A sum of squares for a Heisenberg magnet on a graph of five sites and five bonds

Site i has spin sᵢ and spin vector Sᵢ (ħ = 1). Enclose the lowest eigenvalue E₀ of
  (a) H = 3S₁·S₂ + 2S₂·S₃ + 3S₂·S₄ + 2S₂·S₅ + 3S₄·S₅, with all spins 1/2
  (b) H = 3S₁·S₂ + 3S₂·S₃ + 4S₂·S₄ + 4S₂·S₅ + 3S₄·S₅, with all spins 1/2

Bounds are rounded outwards (lower ones down, upper ones up). Percentages come from the rounded numbers as printed.

(a) The aim is to write the energy as a constant plus squares A†A, whose means cannot be negative. Write [i j] for 4Sᵢ·Sⱼ. For spins ½, [i j]² = 3 − 2[i j] and [i j][j k] + [j k][i j] = 2[i k]. Let K = 4H = 3[1 2] + 2[2 3] + 3[2 4] + 2[2 5] + 3[4 5], and take
  A₁ = 3 + [2 4] + [2 5] + [4 5]
    A₁² = 18 + 6[2 4] + 6[2 5] + 6[4 5]
  A₂ = 10 + 3[1 2] + 2[2 3]
    A₂² = 139 + 42[1 2] + 32[2 3] + 12[1 3]
  A₃ = 4 + [1 2] − 2[1 3]
    A₃² = 31 + 6[1 2] − 24[1 3] − 4[2 3]
Let W = 15A₁² + 2A₂² + A₃², and compare it with the energy term by term:
operator | coefficient in W | in 30K
[1 2] | 2·42 + 6 = 90 | 90
[2 3] | 2·32 − 4 = 60 | 60
[2 4] | 15·6 = 90 | 90
[2 5] | 15·6 = 90 | 60
[4 5] | 15·6 = 90 | 90
[1 3] | 2·12 − 24 = 0 | 0
1 | 15·18 + 2·139 + 31 = 579 | 0
So 30K = W − 579 − 30[2 5]. As ⟨W⟩ ≥ 0 and each bracket is −3 or 1, 4E₀ ≥ (−579 − 30)/30 = −203/10 = −20.3.

For an upper bound, take 2a − b, where a = (1,2)(4,5), b = (2,3)(4,5) are products of singlets (↑↓ − ↓↑)/√2, with the free spin up. Between two of them, Sᵢ·Sⱼ is −3/4 or 3/4 times the overlap if their bonds link i to j in an odd or even number of steps, and otherwise 0. So
  ⟨a|H|a⟩ = (3/4)(−3 − 3) = −9/2
  ⟨a|b⟩ = −1/2, ⟨a|H|b⟩ = (−3/8)(−3 − 2 − 3) = 3
  ⟨b|H|b⟩ = (3/4)(−2 − 3) = −15/4
and ⟨H⟩ = [4·(−9/2) − 4·3 − 15/4]/[4 − 4·(−1/2) + 1] = −135/28 ≤ −4.8214.

Hence −5.075 ≤ E₀ ≤ −4.8214, a gap of 5.3% of the trial energy's depth below the spectrum's mean (at 0). Numerically (uncertified) E₀ ≈ −4.8732, so the lower bound has 80% of the slack.

(b) H is unchanged by the site permutations (1 3) and (4 5). Average the ground state over the group that these generate, and write ≃ between operators that then have equal means. Let K = 4H ≃ 6[1 2] + 8[2 4] + 3[4 5], and take
  A₁ = 3 − 2[1 4] − 2[1 5] + [4 5]
    A₁² = 36 − 24[1 4] − 24[1 5] + 12[4 5] ≃ 36 − 48[1 4] + 12[4 5]
  A₂ = 11 + 2[1 2] + 2[2 3] + 3[2 4] + 3[2 5]
    A₂² = 199 + 36[1 2] + 36[2 3] + 48[2 4] + 48[2 5] + 8[1 3] + 12[1 4] + 12[1 5] + 12[3 4] + 12[3 5] + 18[4 5] ≃ 199 + 72[1 2] + 96[2 4] + 8[1 3] + 48[1 4] + 18[4 5]
Let W = A₁² + A₂²:
operator | in W | in 12K
[1 2] | 72 | 72
[2 4] | 96 | 96
[4 5] | 12 + 18 = 30 | 36
[1 4] | −48 + 48 = 0 | 0
[1 3] | 8 | 0
1 | 36 + 199 = 235 | 0
So 12K ≃ W − 235 + 6[4 5] − 8[1 3]. Thus 4E₀ ≥ (−235 − 18 − 8)/12 = −87/4 = −21.75.

For an upper bound, take the state with
  S₁ + S₃ (spin 1) and S₂ coupled to spin 1/2 up, with scalar product −1 and ⟨S₁ᶻ⟩ = ⟨S₃ᶻ⟩ = 1/3, ⟨S₂ᶻ⟩ = −1/6
  the singlet S₄·S₅ = −3/4
In a group of sites at its largest spin p, Sᵢ acts as sᵢ/p times the group's spin, and an inner bond gives sᵢsⱼ. The moments follow from a rule: if spins p and q are coupled to total spin S with Sᶻ = S, the first has the mean z component [S(S+1) + p(p+1) − q(q+1)]/(2S + 2). A bond between separate factors of the state gives ⟨Sᵢᶻ⟩⟨Sⱼᶻ⟩. This gives ⟨H⟩ = 3·(−1/2) + 3·(−1/2) + 3·(−3/4) = −21/4 = −5.25.

Hence −5.4375 ≤ E₀ ≤ −5.25, a gap of 3.6% of the trial energy's depth below the spectrum's mean (at 0). Numerically E₀ ≈ −5.2500, so the lower bound has all of the slack.